Density-matrix bounds for the pyrrolide ion (C₄H₄N⁻) as its C3–H3 and C4–H4 bonds stretch, (10e, 9o)

The model geometry is planar C2v, with these bond lengths in Å: C1–C2 1.40; C1–C4, C2–C3 1.38; C3–N, C4–N 1.35; C1–H1, C2–H2 1.09; C3–H3, C4–H4 1.09. Angles: C4–C1–C2 105°, H1–C1–C2 127°, H4–C4–C1 128°. From there C3–H3 and C4–H4 are set to r = 0.9, 1.09, 1.3, 1.6, 1.9, 2.2 and 2.7 Å, the pieces moving rigidly. At each point H is the Coulomb Hamiltonian of 10 electrons in the 9 natural orbitals of a ¹A₁ CASSCF/6-31G solution, with 13 inner orbitals (8 a₁, 5 b₂) kept full. This finite model is defined by its integrals in double precision, and its lower bounds say nothing about the continuum.

Orbitals at 1.09 Å (C2v labels; main atomic weights):
1 (a₁): σ(C3–H3, C4–H4); H3/H4 1s 46%, C3/C4 2p 35%
2 (b₂): σ(C3–H3, C4–H4); H3/H4 1s 48%, C3/C4 2p 40%
3 (b₁): π(C–C); C1/C2 2p 60%, C3/C4 2p 32%
4 (b₁): π(C–C, C–N); N 2p 55%, C1/C2 2p 30%
5 (a₂): π(C2–C3, C1–C4); C3/C4 2p 69%, C1/C2 2p 30%
6 (b₁): π*(C–N); C3/C4 2p 53%, N 2p 37%
7 (a₂): π*(C–C); C1/C2 2p 69%, C3/C4 2p 30%
8 (a₁): σ*(C3–H3, C4–H4); H3/H4 1s 53%, C3/C4 2s 23%
9 (b₂): σ*(C3–H3, C4–H4); H3/H4 1s 51%, C3/C4 2p 31%

E(r) is H's lowest singlet eigenvalue, in millihartree (mEh) from −208.110 hartree. The correlation energy will mean its depth below the restricted Hartree–Fock solution of H that is reached from Φ, the closed-shell determinant of these orbitals with most weight in that state. How do the lower bounds hold up along this path, and do MP2 or coupled cluster fall below them?

Energy bounds are rounded outwards (lower ones down, upper ones up), and MP2, CCSD and CCSD(T) energies towards E. The bounds' gaps, and the percentages that follow, come from the printed numbers.

⟨H⟩ is linear in the one- and two-electron density matrices (the moments), so its minimum under conditions that every state obeys is a lower bound, here certified in interval arithmetic. The minimizing moments are called the optimum. With annihilators a, occupations n = a†a and their total N, ⟨B†B⟩ ≥ 0 for any linear combination B of monomials aa (D), a†a† (Q) or a†a (G). For aaa (T1) or a†aa (T2), the three-electron terms cancel in ⟨B†B + BB†⟩ ≥ 0. The moments are spin-invariant, and obey the sum rules ⟨X(N − 10)⟩ = ⟨XS_z⟩ = 0 for X = 1 or a†a.

Full CI gives the trial state Ψ (¹A₁), which is numerically exact, so the gaps below are the lower bounds' own slack.
r | natural occupations | weight of Φ | correlation energy | E ≤
0.9 Å | 1.99 1.99 1.97 1.95 1.95 0.07 0.06 0.01 0.01 | 0.93 | 78.1 | −16.528
1.09 Å | 1.98 1.98 1.97 1.95 1.95 0.07 0.06 0.02 0.02 | 0.92 | 89.0 | −88.797
1.3 Å | 1.97 1.96 1.96 1.95 1.95 0.07 0.06 0.04 0.04 | 0.90 | 103 | −56.447
1.6 Å | 1.97 1.95 1.94 1.92 1.92 0.08 0.08 0.07 0.06 | 0.86 | 128 | 34.037
1.9 Å | 1.97 1.95 1.94 1.85 1.84 0.17 0.15 0.08 0.06 | 0.79 | 159 | 115.239
2.2 Å | 1.97 1.95 1.93 1.74 1.72 0.29 0.25 0.08 0.06 | 0.69 | 199 | 173.680
2.7 Å | 1.97 1.95 1.93 1.52 1.45 0.57 0.47 0.08 0.07 | 0.50 | 279 | 225.827

Lower bounds, with each gap as a share of the correlation energy:
r | DQ | DQG | DQG+T1 | DQG+T1+T2
0.9 Å | −424 (522%) | −27.90 (15%) | −18.70 (2.8%) | −16.725 (0.25%)
1.09 Å | −951 (969%) | −101.64 (14%) | −91.72 (3.3%) | −89.084 (0.32%)
1.3 Å | −1191 (1102%) | −71.12 (14%) | −60.66 (4.1%) | −56.878 (0.42%)
1.6 Å | −1266 (1016%) | 14.44 (15%) | 27.09 (5.4%) | 33.323 (0.56%)
1.9 Å | −1223 (842%) | 88.8 (17%) | 105.03 (6.4%) | 114.213 (0.65%)
2.2 Å | −1148 (664%) | 141.3 (16%) | 160.57 (6.6%) | 172.346 (0.67%)
2.7 Å | −1024 (448%) | 187.6 (14%) | 210.17 (5.6%) | 223.935 (0.68%)
mean seconds | 0.1 | 0.1 | 0.4 | 3.4

Next is the DQG optimum, uncertified. An eigenvalue is the least value of a condition's mean square over B with coefficients of norm 1 (– if above −10⁻⁵). At 2.7 Å another singlet is so close that the optimum may resemble a mixture of states.
r | DQG gap | largest difference from Ψ's occupations | T1 eigenvalue | T2 eigenvalue | gap closed by T1
0.9 Å | 11.372 | 0.015 | −0.011 | −0.015 | 81%
1.09 Å | 12.843 | 0.017 | −0.012 | −0.018 | 77%
1.3 Å | 14.673 | 0.018 | −0.014 | −0.021 | 71%
1.6 Å | 19.597 | 0.043 | −0.019 | −0.027 | 65%
1.9 Å | 26.439 | 0.082 | −0.029 | −0.035 | 61%
2.2 Å | 32.38 | 0.11 | −0.034 | −0.040 | 60%
2.7 Å | 38.227 | 0.13 | −0.052 | −0.076 | 59%

At 1.09 Å, Ψ has the leading weights |222220000⟩ 0.920, |222022000⟩ 0.014, |221211100⟩ 0.0099 (digits are occupations of that point's natural orbitals, in order). The DQG optimum violates T2, for example on orbitals 1, 2 [σ(C3–H3, C4–H4)], 4 [π(C–C, C–N)] and 8, 9 [σ*(C3–H3, C4–H4)]. Take B₁ = a†₄↑a₈↑a₁↑ and B₂ = a†₄↑a₉↑a₂↑ (braces are anticommutators).
rounded mean of | Ψ | DQG
{B₁†, B₁} = n₁↑(1−n₄↑)n₈↑ + (1−n₁↑)n₄↑(1−n₈↑) = n₄↑ − n₁↑n₄↑ + n₁↑n₈↑ − n₄↑n₈↑ | 0.0050 | 0.0038
{B₂†, B₂} = n₂↑(1−n₄↑)n₉↑ + (1−n₂↑)n₄↑(1−n₉↑) | 0.0051 | 0.0013
{B₁†, B₂} = [(1−n₄↑) + n₄↑]a†₁↑a†₈↑a₉↑a₂↑ = a†₁↑a†₈↑a₉↑a₂↑ | −0.0045 | −0.0043
In the last column the cross term's size exceeds the Cauchy–Schwarz limit √(0.0038×0.0013) = 0.0022. For B = B₁ + B₂, ⟨B†B + BB†⟩ = 0.0038 + 0.0013 − 2×0.0043 = −0.0035, against 0.0011 in Ψ. Alone, this 2×2 block gives E ≥ −101.43, closing 1.6% of the gap.

That optimum also violates T1, for example on orbitals 1, 2 [σ(C3–H3, C4–H4)], 6 [π*(C–N)] and 8, 9 [σ*(C3–H3, C4–H4)]. Take B₁ = a₉↑a₆↑a₂↓ and B₂ = a₈↑a₆↑a₁↓.
rounded mean of | Ψ | DQG
{B₁†, B₁} = n₂↓n₆↑n₉↑ + (1−n₂↓)(1−n₆↑)(1−n₉↑) = 1 − n₂↓ − n₆↑ − n₉↑ + n₂↓n₆↑ + n₂↓n₉↑ + n₆↑n₉↑ | 0.0051 | 0.0042
{B₂†, B₂} = n₁↓n₆↑n₈↑ + (1−n₁↓)(1−n₆↑)(1−n₈↑) | 0.0048 | 0.0014
{B₁†, B₂} = [n₆↑ + (1−n₆↑)]a†₂↓a†₉↑a₈↑a₁↓ = a†₂↓a†₉↑a₈↑a₁↓ | −0.0044 | −0.0048
In the last column the cross term's size exceeds the Cauchy–Schwarz limit √(0.0042×0.0014) = 0.0024. For B = B₁ + B₂, ⟨B†B + BB†⟩ = 0.0042 + 0.0014 − 2×0.0048 = −0.0040, against 0.0011 in Ψ. Alone, this 2×2 block gives E ≥ −101.50, closing 1.1% of the gap.

At 2.7 Å, where the DQG gap is largest in mEh, Ψ has the leading weights |222220000⟩ 0.505, |222111100⟩ 0.175, |222202000⟩ 0.077. The DQG optimum violates T1, for example on orbitals 5 [σ(C3–H3, C4–H4)] and 6, 7 [σ*(C3–H3, C4–H4)]. For B = a₇↑a₆↑a₅↑, {B†, B} = n₅↑n₆↑n₇↑ + (1−n₅↑)(1−n₆↑)(1−n₇↑) = 1 − n₅↑ − n₆↑ − n₇↑ + n₅↑n₆↑ + n₅↑n₇↑ + n₆↑n₇↑ has the mean 0.003 in Ψ, but −0.030 in that optimum. Alone, this inequality gives E ≥ 188.0, closing 1.0% of the gap.

That optimum also violates T2, for example on orbitals 3 [π(C2–C3, C1–C4)] and 4, 5 [σ(C3–H3, C4–H4)]. Take B₁ = a†₅↓a₄↑a₃↑ and B₂ = a†₄↓a₅↑a₃↑.
rounded mean of | Ψ | DQG
{B₁†, B₁} = n₃↑n₄↑(1−n₅↓) + (1−n₃↑)(1−n₄↑)n₅↓ = n₅↓ + n₃↑n₄↑ − n₃↑n₅↓ − n₄↑n₅↓ | 0.115 | 0.146
{B₂†, B₂} = n₃↑(1−n₄↓)n₅↑ + (1−n₃↑)n₄↓(1−n₅↑) | 0.082 | 0.017
{B₁†, B₂} = −[n₃↑ + (1−n₃↑)]a†₄↑a†₄↓a₅↓a₅↑ = −a†₄↑a†₄↓a₅↓a₅↑ | −0.091 | −0.084
In the last column the cross term's size exceeds the Cauchy–Schwarz limit √(0.146×0.017) = 0.050. For B = B₁ + 2B₂, ⟨B†B + BB†⟩ = 0.146 + 4×0.017 − 4×0.084 = −0.122, against 0.079 in Ψ. Alone, this 2×2 block gains next to nothing.

MP2, CCSD (iterated from the CISD amplitudes) and CCSD(T) are floating-point values for the same H, on the restricted Hartree–Fock solution that Φ relaxes to. A value below a lower bound is marked with the first rung that shows it. Unmarked values lie above E.
r | HOMO–LUMO gap (hartree) | MP2 | CCSD | CCSD(T)
0.9 Å | 0.59 | 8.7 | −16.22 | −16.429
1.09 Å | 0.59 | −59.4 | −88.36 | −88.658
1.3 Å | 0.59 | −20.9 | −55.85 | −56.259
1.6 Å | 0.52 | 81.7 | 34.90 | 34.29
1.9 Å | 0.42 | 179.5 | 116.39 | 115.51
2.2 Å | 0.36 | 258.7 | 175.13 | 173.782
2.7 Å | 0.28 | 347.7 | 226.17 | 223.0 < DQG+T1+T2
CCSD(T) is below this H's exact energy at 2.7 Å, by at least 223.935 − 223.0 = 0.935 mEh (0.34% of the correlation energy).

One point's lower bound and another's upper bound enclose E(2.7 Å) − E(1.09 Å), which the trial energies put at 314.624.
conditions | at least | at most | width over that
DQG | 187.6 − (−88.797) = 276.397 | 225.827 − (−101.64) = 327.467 | 16%
DQG+T1 | 210.17 − (−88.797) = 298.967 | 225.827 − (−91.72) = 317.547 | 5.9%
DQG+T1+T2 | 223.935 − (−88.797) = 312.732 | 225.827 − (−89.084) = 314.911 | 0.69%
DQG proves that 1.09 Å is the lowest of these points in this orbital space, whereas DQ cannot rule out 0.9 Å, 1.3 Å, 1.6 Å, 1.9 Å, 2.2 Å or 2.7 Å.